Two equal rooms joined by two doors

The hard box 0 < x < 16, 0 < y < 12 has a thin hard wall at x = 8, open for 0 < y < 3 and 7 < y < 12. Bound the lowest levels of the continuum −∇².

Bounds, including those on the lowest level's shift, are rounded outwards (lower ones down, upper ones up). Gaps and the shift come from the printed numbers.

Without the wall, the first levels are 25π²/2304 = 0.1071 and 13π²/576 = 0.2227515. With the doors shut, the first is 13π²/576 = 0.2227515. At energy E, the mode sin qy with q = mπ/12 has κ = √(q² − E), and with unit value at the wall and zero at both ends, its slope drops there by D = 2κ coth 8κ.

Weinstein's method lowers the levels by relaxing ψ = 0 on the wall to the single condition ∫gψ dy = 0. Take g = 4 on (3, 3.25), 3 on (3.25, 6.75) and 12 on (6.75, 7), so that G = ∫g sin qy dy = [4 cos(3q) − cos(13q/4) + 9 cos(27q/4) − 12 cos(7q)]/q. At E = 0.191:

m | κ | D | G | G²/D ≤
1 | 0.349944i | −1.9658 | 13.4420 | −91.91
2 | 0.2884 | 0.5883 | 4.217 | 30.23
3 | 0.65257 | 1.3052 | −6.9800 | 37.33
4 | 0.9516 | 1.903 | −2.550 | 3.42
5 | 1.234 | 2.468 | 1.315 | 0.71
6 | 1.509 | 3.018 | −2.436 | 1.97
7 | 1.7797 | 3.559 | −0.482 | 0.07
8 | 2.0483 | 4.097 | 4.361 | 4.65
9 | 2.3153 | 4.631 | 0.973 | 0.21
10 | 2.5813 | 5.163 | −2.421 | 1.14

The later terms add at most 9.47, for a total of at most −2.71. A negative total means that the constraint removes the one level below E, so λ₁ ≥ 0.191. From above, let ψ solve −∇²ψ = Eψ in each room. Across the doors it is piecewise linear, with 0 at the ends and 2 at 1.5, 2 at 2.5, 5 at 7.5 and 6 at 9.5. Its transform is F = [4/3 sin(3q/2) + 4 sin(5q/2) − 4 sin(3q) − 10 sin(7q) + 19/2 sin(15q/2) + 29/10 sin(19q/2)]/q². At E = 0.195:

m | κ | D | F | F²D ≤
1 | 0.355614i | −2.3265 | 14.5883 | −495.1
2 | 0.28135 | 0.5753 | −13.540 | 105.5
3 | 0.6495 | 1.299 | 13.316 | 230.4
4 | 0.9495 | 1.899 | 2.483 | 11.8
5 | 1.2323 | 2.465 | −1.788 | 7.9
6 | 1.5074 | 3.015 | 3.018 | 27.5
7 | 1.7786 | 3.557 | 0.800 | 2.3
8 | 2.0473 | 4.095 | −2.191 | 19.7
9 | 2.3144 | 4.629 | −1.384 | 8.9
10 | 2.5805 | 5.161 | 1.030 | 5.5

The later terms add at most 74.8, for a total of at most −0.8. This has the sign of ∫|∇ψ|² − Eψ², so λ₁ ≤ 0.195. With several functions of each kind the sums become matrices, whose negative eigenvalues count the levels. The first row below starts afresh, with a constant g on each piece of wall and a single hat function in each door, and later rows subdivide these, most finely near the wall's tips. Levels that the first row already fixes to within 0.05% are left out.

functions g, ψ | λ₁ | λ₃ | λ₅ | λ₁'s gap/shift | time
1, 2 | 0.185 to 0.202 | 0.326 to 0.375 | 0.533 to 0.565 | 57% | 0.1 s
6, 6 | 0.1923 to 0.1944 | 0.3623 to 0.3663 | 0.5439 to 0.5496 | 7.1% | 0.1 s
12, 14 | 0.19280 to 0.19321 | 0.3632 to 0.3641 | 0.5451 to 0.5463 | 1.4% | 0.2 s
22, 30 | 0.192951 to 0.192998 | 0.3635 to 0.3637 | 0.5454 to 0.5456 | 0.16% | 0.3 s

The shift of λ₁ from the shut room is 0.02975 to 0.02981, and the table divides by the first. This shift is also the splitting from the lowest odd state, since that ignores the doors.